Bounds on B₃¹³⁺ (isosceles triangle with apex angle 120°, R = 0.4 bohr) carried over from other molecules

Two electrons move in the continuum around fixed nuclei: B(1) and B(3) are each a distance R from B(2), at an angle of 120°, where R = 0.4. In atomic units Ĥ = h₁ + h₂ + 1/r₁₂, with h = −∇²/2 − 5/r_B(1) − 5/r_B(2) − 5/r_B(3). Energies omit the nuclear repulsion, 2·25/0.4 + 25/0.693 ≈ 161.08. The point group is C2v, with B(1) at (0, 0.35, −0.07), B(2) at (0, 0, 0.13) and B(3) at (0, −0.35, −0.07). How well do certified results for other charges and sizes bound the energy E of its lowest singlet and triplet, with no new integral?

Bounds are rounded outwards (lower ones down, upper ones up), with L/κ and its weighted sum rounded down and the cost of missing charge up. Percentages come from the printed numbers.

Let another molecule have the certified lower bound L, and fit on some of these centres when enlarged κ times. Scaling gives κT − ΣZ/r + 1/r₁₂ ≥ L/κ with its charges Z, where T is the kinetic energy. Averaging over equivalent placings shares those charges out. From a library of solved molecules of comparable charge and size, a linear program picks some, with weights w that use no more repulsion than Ĥ has (Σw ≤ 1), and leave a share t = 1 − Σwκ ≥ 0 of T. If charges totalling z are missing once w is rounded down, they and tT are bounded like a hydrogenic atom, which costs z²/t for singlets and 5z²/(8t) for triplets. Then E is at least Σ wL/κ less that cost. Each row names a molecule, its charges and the centres that it is put on, and κ is the first two centres' distance here over that in the molecule (rounded up if irrational).

singlets of diatomics | L | κ | Z at B(1) | Z at B(2) | L/κ | w
Ne₂¹⁸⁺ (10, 10) on B(1), B(3) | −154.873 | 0.69282/0.4 ≈ 1.73206 | 10 | 0 | −89.416 | 0.158
B₂⁸⁺ (5, 5) on B(1), B(2) | −43.009 | 0.4/0.6 = 2/3 | 2.5 | 5 | −64.514 | 0.306
O₂¹⁴⁺ (8, 8) on B(1), B(2) | −109.081 | 0.4/0.4 = 1 | 4 | 8 | −109.081 | 0.433
F₂¹⁶⁺ (9, 9) on B(1), B(3) | −102.462 | 0.69282/0.8 ≈ 0.86603 | 9 | 0 | −118.313 | 0.102
weighted sum |  | 0.99900054 | 4.995 | 4.994 | −93.1691 | 0.999

With z = 2·0.005 + 0.006 and t = 0.00099946, E ≥ −93.1691 − 0.2562 = −93.4253.

singlets of up to three centres | L | κ | Z at B(1) | Z at B(2) | L/κ | w
Li₃⁷⁺ (3, 3, 3) on B(1), B(2), B(3) | −23.400 | 0.4/0.8 = 0.5 | 3 | 3 | −46.800 | 1/3
C₃¹⁶⁺ (6, 6, 6) on B(1), B(2), B(3) | −115.328 | 0.4/0.3 = 4/3 | 6 | 6 | −86.496 | 0.5625
C₃¹⁶⁺ (6, 6, 6) on B(1), B(2), B(3) | −84.373 | 0.4/0.5 = 0.8 | 6 | 6 | −105.467 | 5/48
weighted sum |  | 1 | 5 | 5 | −75.2402 | 1

No charge is missing, so E ≥ −75.2402. From above, the library's best singlet trial function for this shape, that of C₃¹⁶⁺ (6, 6, 6) on B(1), B(2), B(3), with κ = 4/3, has T ≤ 46.487, 1/r₁₂ ≤ 3.950 and Σ1/r ≥ 7.881 at B(1)/B(3) and 11.864 at B(2), so E ≤ 46.487/(4/3)² + (3.950 − 10·7.881 − 5·11.864)/(4/3) ≤ −74.486.

triplets of diatomics | L | κ | Z at B(1) | Z at B(2) | L/κ | w
Ne₂¹⁸⁺ (10, 10) on B(1), B(3) | −138.079 | 0.69282/0.5 ≈ 1.38565 | 10 | 0 | −99.650 | 0.144
BBe⁷⁺ (5, 4) on B(2), B(1) | −32.201 | 0.4/0.6 = 2/3 | 2 | 5 | −48.302 | 0.087
N₂¹²⁺ (7, 7) on B(1), B(3) | −65.329 | 0.69282/0.8 ≈ 0.86603 | 7 | 0 | −75.436 | 0.198
ON¹³⁺ (8, 7) on B(2), B(1) | −88.512 | 0.4/0.4 = 1 | 3.5 | 8 | −88.512 | 0.57
weighted sum |  | 0.99900754 | 4.995 | 4.995 | −83.9401 | 0.999

With z = 2·0.005 + 0.005 and t = 0.00099246, E ≥ −83.9401 − 0.1417 = −84.0818.

triplets of up to three centres | L | κ | Z at B(1) | Z at B(2) | L/κ | w
Li₃⁷⁺ (3, 3, 3) on B(1), B(2), B(3) | −21.462 | 0.4/0.8 = 0.5 | 3 | 3 | −42.924 | 1/3
C₃¹⁶⁺ (6, 6, 6) on B(1), B(2), B(3) | −100.722 | 0.4/0.3 = 4/3 | 6 | 6 | −75.542 | 0.5625
C₃¹⁶⁺ (6, 6, 6) on B(1), B(2), B(3) | −78.456 | 0.4/0.5 = 0.8 | 6 | 6 | −98.070 | 5/48
weighted sum |  | 1 | 5 | 5 | −67.0160 | 1

No charge is missing, so E ≥ −67.0160. From above, the library's best triplet trial function for this shape, that of C₃¹⁶⁺ (6, 6, 6) on B(1), B(2), B(3), with κ = 4/3, has T ≤ 55.161, 1/r₁₂ ≤ 2.420 and Σ1/r ≥ 8.587 at B(1)/B(3) and 9.207 at B(2), so E ≤ 55.161/(4/3)² + (2.420 − 10·8.587 − 5·9.207)/(4/3) ≤ −66.085.

Solving this system directly shows the losses. In brackets is each bound's distance from the direct upper bound, relative to the ionization energy (the ion's ground energy, from a separate trial function, less this level's upper bound: −38.910 + 74.655 = 35.745 for ¹A₁, −38.910 + 66.309 = 27.399 for ³B₂):

spin | direct enclosure | direct, without electron repulsion | carried lower bounds | carried upper bound
singlet | [−74.6558107, −74.6557599] | −77.856 (9.0%) | −93.4253 (53%), −75.2402 (1.6%) | −74.486 (0.47%)
triplet | [−66.3093789, −66.3093208] | −68.256 (7.1%) | −84.0818 (65%), −67.0160 (2.6%) | −66.085 (0.82%)

The carried bounds alone put the triplet at least 7.4700 above the singlet.